Two electrons on a 3-sphere, between two solvable couplings

Two electrons on the surface of a 3-sphere in ℝ⁴ have H = −½(∇₁² + ∇₂²) + V, with V = 1/r along the chord r, for unit radius. For a radius of 1 bohr the energy is E hartree. E is the lowest level of symmetry ³P°, whose states are functions of r times z₁ − z₂.

Bounds are rounded outwards (lower ones down, upper ones up), and λ's fraction of the way between the solvable couplings is rounded down. Relative errors come from the printed numbers.

Write the state as f(r) times the free state with orbital momenta 0 and 1. On f, H = 3/2 + K + V, and means ⟨…⟩ have the weight r⁴(4 − r²)^(1/2) on [0, 2]. Here Krᵏ = ¼k(k + 6) rᵏ − k(k + 3) rᵏ⁻². With V = λ/r and ε = E − 3/2, f = Σcₖrᵏ needs k(k + 3)cₖ = λcₖ₋₁ + [¼(k − 2)(k + 4) − ε]cₖ₋₂, with c₀ = 1.

At λ = 0, f = 1 has ε = 0.

To end at degree 1 the series needs ε = 7/4, and then c₁ = (1/4)λ and c₂ = −7/40 + (1/40)λ². The largest zero of c₂, λ² = 7, λ ≈ 2.64575, gives the nodeless ground state f ≈ 1 + 0.6614r.

ε(λ) is concave, being a minimum of linear functions, and λ = 1 lies at least 0.37796 of the way from 0 to 2.64575, so ε ≥ 0.37796 × 7/4 ≥ 0.661. The two exact states, used as trial states, give the tangents 1 × 0.67906 ≤ 0.6791 and 7/4 − 1.64575 × 0.64649 ≤ 0.6861, whose slopes are their means of 1/r.

At λ = 1 itself, take ε = 0.25, the best from a scan, and stop at degree 1, working with exact coefficients and rounding only for display:
f ≈ 1 + 0.25r
(K + V − 0.25)f ≈ 0.3750r.
Both are positive, so Barta gives ε ≥ 0.25.

⟨Krᵏ⟩ = 0 and ⟨r⟩ = μ = (512/105)/π ≈ 1.552140 give ⟨r²⟩ = 5/2. So Barta's unrounded f has ⟨f²⟩ ≈ 1.9323, mean 0.25 + 0.422512 and variance 0.003422. The second level is 4 at λ = 0, and it rises with λ, so Temple subtracts 0.003422/(4 − 0.672512).

Against the estimate ε ≈ 0.67170321 from 14 powers:
method | ε | relative error
chord | ≥ 0.661 | 1.6%
series of degree 1 | ≥ 0.25 | 63%
Temple | ≥ 0.67148 | 0.033%
better tangent | ≤ 0.6791 | 1.1%
mean of Barta's f | ≤ 0.67252 | 0.12%
Hence 2.17148 ≤ E ≤ 2.17252.